Effective mass along ∇z from the ground state's density, in a tetragonal lattice with space group P4₂/mcm

In the infinite continuum, H = −∇² + (∇²√ρ)/√ρ has ground state √ρ, where

ρ = 1 − 0.15 C₁ + 0.6 C₂
C₁ = cos x + cos y
C₂ = sin x sin y cos z

The coordinates are the phases of the reciprocal basis vectors, in which ∇² = ∂x² + ∂y² + 1.5∂z². For small k along ∇z the lowest band is φ|k|². Bound φ = m/m*, which is also a mean-field condensate's superfluid fraction at this density.

Bounds are rounded outwards (lower ones down, upper ones up). Percentages come from the printed numbers.

For periodic u, the state √ρ exp(iκ(z + u)) has energy κ²J, where J = ⟨ρ|∇(z + u)|²⟩ is a mean over the cell. The best u is exact to order κ², so φ = min J/1.5. Subdividing the cell proves 0.36 ≤ ρ ≤ 1.64, so φ ≥ 0.36. By Cauchy–Schwarz, any conserved current also gives a lower bound. A uniform one gives φ ≥ 1/⟨1/ρ⟩ ≥ 0.92, and straight streamlines (Leggett) the mean of each line's harmonic mean, φ ≥ 0.95. At fixed z, ρ averages to 1, so no u(z) improves on φ ≤ 1.

Any u has a residual r = ∇·ρ∇(z + u), and correcting it would lower J by exactly ⟨r (−∇·ρ∇)⁻¹ r⟩. Replacing ρ there by its extremes puts the minimum between J − R/0.36 and J − R/1.64, where R = ⟨r (−∇²)⁻¹ r⟩. These five waves are needed, with −∇²f = tf:

wave | t | mean square
f₁ = sin x sin y sin z | 3.5 | 1/8
f₂ = sin 2z | 6 | 1/2
f₃ = sin 2x sin y sin z + sin x sin 2y sin z | 6.5 | 1/4
f₄ = cos 2x sin 2z + cos 2y sin 2z | 10 | 1/2
f₅ = cos 2x cos 2y sin 2z | 14 | 1/8

∇z·∇C₁ = 0 and ∇z·∇C₂ = −1.5 f₁. So u = 0 has r = −0.9 f₁ and R = 0.9²×(1/8)/3.5 ≈ 0.02893, giving 0.946 ≤ φ ≤ 0.989, which gains nothing from below. Next vary u in f₁.

−∇·(C₁∇f₁) = (9/4) f₃
−∇·(C₂∇f₁) = (3/8) f₂ − (5/8) f₄ + (7/8) f₅

With coefficient c₁, J = 1.5 + 0.225 c₁ + 0.4375 c₁². Near its minimum, u = −0.26 f₁ has J ≈ 1.47108 and
r = 0.01 f₁ + 0.0585 f₂ − 0.08775 f₃ − 0.0975 f₄ + 0.1365 f₅.
Then R ≈ 0.00123 (its largest parts being 39% from f₄, 24% from f₃ and 23% from f₂), so 0.9784 ≤ φ ≤ 0.9803. The best u has the symmetry of ∇z·∇ρ, and all such waves up to a cutoff give:

symmetrized waves in u | J/1.5 ≤ | φ ≥ | φ ≤ | width/(1 − φ) | time
1 with t ≤ 3.5 | 0.9808 | 0.9784 | 0.9803 | 9.4% | 1 ms
3 with t ≤ 6.5 | 0.98033 | 0.97906 | 0.98005 | 4.9% | 11 ms
7 with t ≤ 10 | 0.98000 | 0.97955 | 0.97990 | 1.7% | 1 ms
16 with t ≤ 18.5 | 0.979834 | 0.979783 | 0.979823 | 0.20% | 4 ms
37 with t ≤ 31 | 0.9798136 | 0.9798083 | 0.9798124 | 0.020% | 5 ms
82 with t ≤ 54 | 0.97981111 | 0.97981094 | 0.97981108 | 0.00069% | 2 ms

So 1.02060491 ≤ m*/m ≤ 1.02060506. Second order in ρ − 1 gives 1 − 0.02893/1.5, which is provably too high, by about 4.5% of 1 − φ. Along ∇x, φ lies in [0.9748, 0.9749], so that direction is heavier.

Changing the modulation gives:

ρ | second order | certified φ
1 − 0.075 C₁ + 0.3 C₂ | 0.9952 | [0.9951, 0.9952]
1 + 0.6 C₂ | 0.9807 | [0.9800, 0.9801]
1 − 0.15 C₁ | 1 | 1